Temple and Schur bounds for Mn₆ as a closed ladder of 3 rungs with crossed diagonals

Sites 1, 2, 3 are Mn³⁺ (s = 2); sites 4, 5, 6 are Mn⁴⁺ (s = 3/2). H = Σ J Sᵢ·Sⱼ over 15 bonds (model values, cm⁻¹):
J = 70 on 1–4
J = 60 on 2–5, 3–6
J = 40 on 4–5, 4–6, 5–6
J = 30 on 1–5, 1–6, 2–4, 2–6, 3–4
J = 25 on 3–5
J = −8 on 1–3, 2–3
J = −6 on 1–2
Bound E(S), the lowest energy of total spin S, and find the ground state's spin.

Bounds are rounded outwards (lower ones down, upper ones up), and the squared elements w and the terms of Schur's sum are rounded up. Errors and differences come from the printed numbers.

With S(…) summing spins, H is H₀ = −6 S₁·S₂ − 8 S(1,2)·S₃ + 40 S₄·S₆ + 40 S(4,6)·S₅ + 30 S(1,2,3)·S(4,5,6) plus V = 40 S₁·S₄ + 30 S₂·S₅ − 5 S₃·S₅ + 30 S₃·S₆. If S(1,2), S(1,2,3), S(4,6) and S(4,5,6) have spins a, b, c and d, H₀ has Kambe's levels ε = a(a+1) − 19 b(b+1) + 5 d(d+1) + 15 S(S+1) − 165. Piece by piece,
  40 S₁·S₄ ≥ −40×(3/2)×(2 + 1) = −180
  30 S₂·S₅ ≥ −30×(3/2)×(2 + 1) = −135
  −5 S₃·S₅ ≥ −5×2×(3/2) = −15
  30 S₃·S₆ ≥ −30×(3/2)×(2 + 1) = −135
So V ≥ −180 − 135 − 15 − 135 = −465.

By Weyl, a sector's nth level is at least its nth ε − 465; ρ is this bound for n = 2. Its first Kambe state has ⟨H⟩ = η ≥ E, where each bond of V adds J × projection factors × the dot product of the groups it joins. V's squared elements w to other states follow from 6j symbols, and only nonzero ones are listed. Temple gives E ≥ η − Σw/(ρ − η) if η < ρ. The Schur complement gives E ≥ L if L < ρ and Σ w/(ε − 465 − L) ≤ η − L.

S = 3/2, 151 multiplets: (a, b, c, d) = (4, 6, 3, 9/2) at ε = −763, (3, 5, 2, 7/2) at −588, (3, 5, 3, 7/2) at −588, (4, 5, 2, 7/2) at −580, …
  η = −763 + 40×(1/3)×(1/3)×(−63/2) + 30×(1/3)×(1/3)×(−63/2) − 5×(1/3)×(1/3)×(−63/2) + 30×(1/3)×(1/3)×(−63/2) = −1095.5, and ρ = −1053.
  To (3, 5, 2, 7/2) at −588: w = 40²×39/44 < 1419
  To (3, 5, 3, 7/2) at −588: w = (40 + 2×30)²×13/44 < 2955
  To (4, 5, 2, 7/2) at −580: w = (40 + 2×30)²×13/44 < 2955
  To (4, 5, 3, 7/2) at −580: w = (40 − 2×30 − 4×5 − 2×30)²×13/132 < 984.9
  To (3, 5, 3, 9/2) at −543: w = (40 − 30)²×13/88 < 14.78
  To (4, 5, 3, 9/2) at −535: w = (40 + 30 + 2×5 − 2×30)²×13/264 < 19.7
  Temple: E ≥ −1095.5 − 8348.38/42.5 ≥ −1292.0, worse than Weyl's −1228.
  Schur: L = −1166.7 works, as 1419/113.7 + 2955/113.7 + 2955/121.7 + 984.9/121.7 + 14.78/158.7 + 19.7/166.7 ≤ 12.49 + 25.99 + 24.29 + 8.1 + 0.1 + 0.12 = 71.09 ≤ 71.2.

S = 5/2, 183 multiplets: (a, b, c, d) = (4, 6, 2, 7/2) at ε = −733, (4, 6, 3, 7/2) at −733, (4, 6, 3, 9/2) at −688, (3, 5, 1, 5/2) at −548, …
  η = −733 + 40×(1/3)×(2/7)×(−49/2) + 30×(1/3)×(3/7)×(−49/2) − 5×(1/3)×(3/7)×(−49/2) + 30×(1/3)×(2/7)×(−49/2) = −5903/6, between −983.84 and −983.83. The lowest ε is degenerate, so Weyl's E ≥ −1198 stands.

S = 1/2, 86 multiplets: (a, b, c, d) = (3, 5, 3, 9/2) at ε = −588, (4, 5, 3, 9/2) at −580, (2, 4, 2, 7/2) at −449, (2, 4, 3, 7/2) at −449, …
  η = −588 + 40×(3/10)×(1/3)×(−27) + 30×(3/10)×(1/3)×(−27) − 5×(2/5)×(1/3)×(−27) + 30×(2/5)×(1/3)×(−27) = −867, and ρ = −1045.
  To (4, 5, 3, 9/2) at −580: w = (40 − 30)²×27/100 = 27
  To (2, 4, 2, 7/2) at −449: w = 40²×11/7 < 2515
  To (2, 4, 3, 7/2) at −449: w = (40 + 2×30)²×11/21 < 5239
  To (3, 4, 2, 7/2) at −443: w = (40 + 2×30)²×11/40 = 2750
  To (3, 4, 3, 7/2) at −443: w = (40 − 2×30 − 4×5 − 2×30)²×11/120 < 916.7
  To (4, 4, 2, 7/2) at −435: w = 40²×1/280 < 5.715
  To (4, 4, 3, 7/2) at −435: w = (40 + 2×30)²×1/840 < 11.91
  To (2, 4, 3, 9/2) at −404: w = (40 − 30)²×11/105 < 10.48
  To (3, 4, 3, 9/2) at −398: w = (40 + 30 + 2×5 − 2×30)²×11/600 < 7.334
  To (4, 4, 3, 9/2) at −390: w = (40 − 30)²×1/4200 < 0.02381
  Temple fails, as η ≥ ρ.
  Schur: L = −1045.3 works, as 27/0.3 + 2515/131.3 + 5239/131.3 + 2750/137.3 + 916.7/137.3 + 5.715/145.3 + 11.91/145.3 + 10.48/176.3 + 7.334/182.3 + 0.02381/190.3 ≤ 90 + 19.16 + 39.91 + 20.03 + 6.68 + 0.04 + 0.09 + 0.06 + 0.05 + 0.01 = 176.03 ≤ 178.3.

S = 7/2, 180 multiplets: (a, b, c, d) = (4, 6, 1, 5/2) at ε = −663, (4, 6, 2, 5/2) at −663, (4, 6, 3, 5/2) at −663, (4, 6, 2, 7/2) at −628, …
  η = −663 + 40×(1/3)×(1/5)×(−35/2) + 30×(1/3)×(3/5)×(−35/2) − 5×(1/3)×(3/5)×(−35/2) + 30×(1/3)×(1/5)×(−35/2) = −4993/6, between −832.17 and −832.16. The lowest ε is degenerate, so Weyl's E ≥ −1128 stands.

Diagonalization certifies −1126.49 ≤ E(3/2) ≤ −1126.48. Errors from that upper end, relative to η − E ≈ −1095.5 + 1126.48 = 30.98, with Schur and Ritz keeping the lowest Kambe states exactly:
  Weyl: ≥ −1228 (328%)
  Temple: ≥ −1292.0 (534%)
  1 state: ≥ −1166.7 (130%), ≤ −1095.5 (100%)
  3 states: ≥ −1150.8 (79%), ≤ −1110.0 (53%)
  5 states: ≥ −1131.5 (16%), ≤ −1122.8 (12%)
  10 states: ≥ −1129.9 (11%), ≤ −1123.9 (8.3%)
  16 states: ≥ −1126.80 (1.0%), ≤ −1126.14 (1.1%)
Second-order perturbation theory, −1095.5 − 1419/175 − 2955/175 − 2955/183 − 984.9/183 − 14.78/220 − 19.7/228 ≈ −1142.2, is too low by 51% of η − E.

For other spins Weyl gives E(9/2) ≥ −1018 from (4, 6, 0, 3/2), E(11/2) ≥ −868 from (4, 6, 1, 1/2), E(13/2) ≥ −673 from (4, 6, 1, 1/2), and no less for the rest. That leaves S = 3/2, 5/2 and 7/2 open. With every sector diagonalized, E(3/2) ≤ −1126.48 and any other spin has E ≥ −1041.14, so 3/2 is lowest, by at least 85.34 cm⁻¹.